The saturation field of a spin-½ Heisenberg strip with one site, two triangles and one square per cell

Each site n ∈ ℤ has a spin Sₙ of length ½ (ħ = 1), and

H = H₀ − h Sᶻ_total, with H₀ = Σₙ [−Sₙ·Sₙ₊₁ − Sₙ·Sₙ₊₃ + Sₙ·Sₙ₊₄].

Bracket h_sat, the least h at which the polarized state is a ground state.

Bounds and percentage ranges are rounded outwards (lower ends down, upper ends up), but values after ≈ are rounded to the nearest. Excesses come from the printed numbers.

The polarized state has ⟨H₀⟩ = −2 × 1/4 + 1/4 = −0.25 per site. A magnon (one spin lowered by a step) of momentum k costs h + T(k), with T(k) = 1 − cos k − cos 3k + cos 4k.

With u = cos k, h + T = h + 8u⁴ − 4u³ − 8u² + 2u + 2. This is h at k = 0 and h + 4 at k = π. Over all k, the largest root in h occurs at k ≈ 0.165π. Below it a magnon lowers the energy, so h_sat ≥ h₁ ≈ 0.36610.

For each spin let ν = ½ − Sᶻ and β = S⁺. Then, summing the quadratic form over sites, H = const + β†(h + T)β + V, with

V = Σₙ [−νₙνₙ₊₁ − νₙνₙ₊₃ + νₙνₙ₊₄].

Magnons attract through νₙνₙ₊₁ and νₙνₙ₊₃, so h₁ might not suffice.

N magnons that change H₀ by E prove h_sat ≥ −E/N. Each row below limits the span from the first magnon to the last, in sites, which cramps the larger N.

N | greatest span | states | momentum | mean span | h_sat ≥ | above h₁?
2 | 48 | 48 | 0 | 3.6 | 0.4599 | yes
3 | 24 | 276 | 0.68π | 5.0 | 0.4844 | yes
4 | 16 | 560 | π | 5.0 | 0.5914 | yes
5 | 12 | 495 | 0.89π | 8.0 | 0.4787 | yes
6 | 12 | 792 | π | 9.2 | 0.4105 | yes

The four magnons favour S₁S₂S₃S₄ (46%), S₁S₃S₄S₆ (15%) and S₁S₂S₄S₇ (8.7%), with the rest spread over other configurations.

From above, H is the sum of the translates of

K = −(1/4) (S₁·S₂ + S₂·S₃ + S₃·S₄ + S₄·S₅) − (1/2) (S₁·S₄ + S₂·S₅) + S₁·S₅ − h[(1/5) (Sᶻ₁ + Sᶻ₂ + Sᶻ₃ + Sᶻ₄ + Sᶻ₅)],

whose polarized state lies below all its states with 1, 2, 3 and 4 magnons beyond h ≈ 3.194, 1.597, 1.065 and 0.798 respectively (no larger number needs more than the highest of these), so h_sat ≤ 3.194. Longer runs of sites, and added terms that cancel between translates, give these upper bounds:

cluster | equal shares | best terms added | excess over 0.5914 | time
S₁…S₅ | 3.194 | 1.00001 | 69% | 0.06 s
S₁…S₆ | 1.676 | 1.00001 | 69% | 0.08 s
S₁…S₇ | 1.185 | 1.00001 | 69% | 0.2 s
S₁…S₈ | 1.044 | 1.00001 | 69% | 2 s

So 0.5914 ≤ h_sat ≤ 1.00001, which exceeds h₁ by 61.5 to 173.2%. The lower bound comes from the row with N = 4 and greatest span 16, and the upper from the row S₁…S₅, by separate certificates that are not printed.

With coupling g on Sₙ·Sₙ₊₄, and 2, 3 and 4 magnons kept within spans of only 32, 16 and 10 sites, which can understate or hide their binding:

g | h₁ | reached at | from 2 to 4 magnons | best upper bound on S₁…S₇
1.5 | 1.2137 | k ≈ 0.202π | 1.4317 (N = 4) | 2.0001
2 | 2.1503 | k ≈ 0.216π | 2.3053 (N = 4) | 3.0001
3 | 4.0941 | k ≈ 0.229π | 4.1992 (N = 2) | 5.0001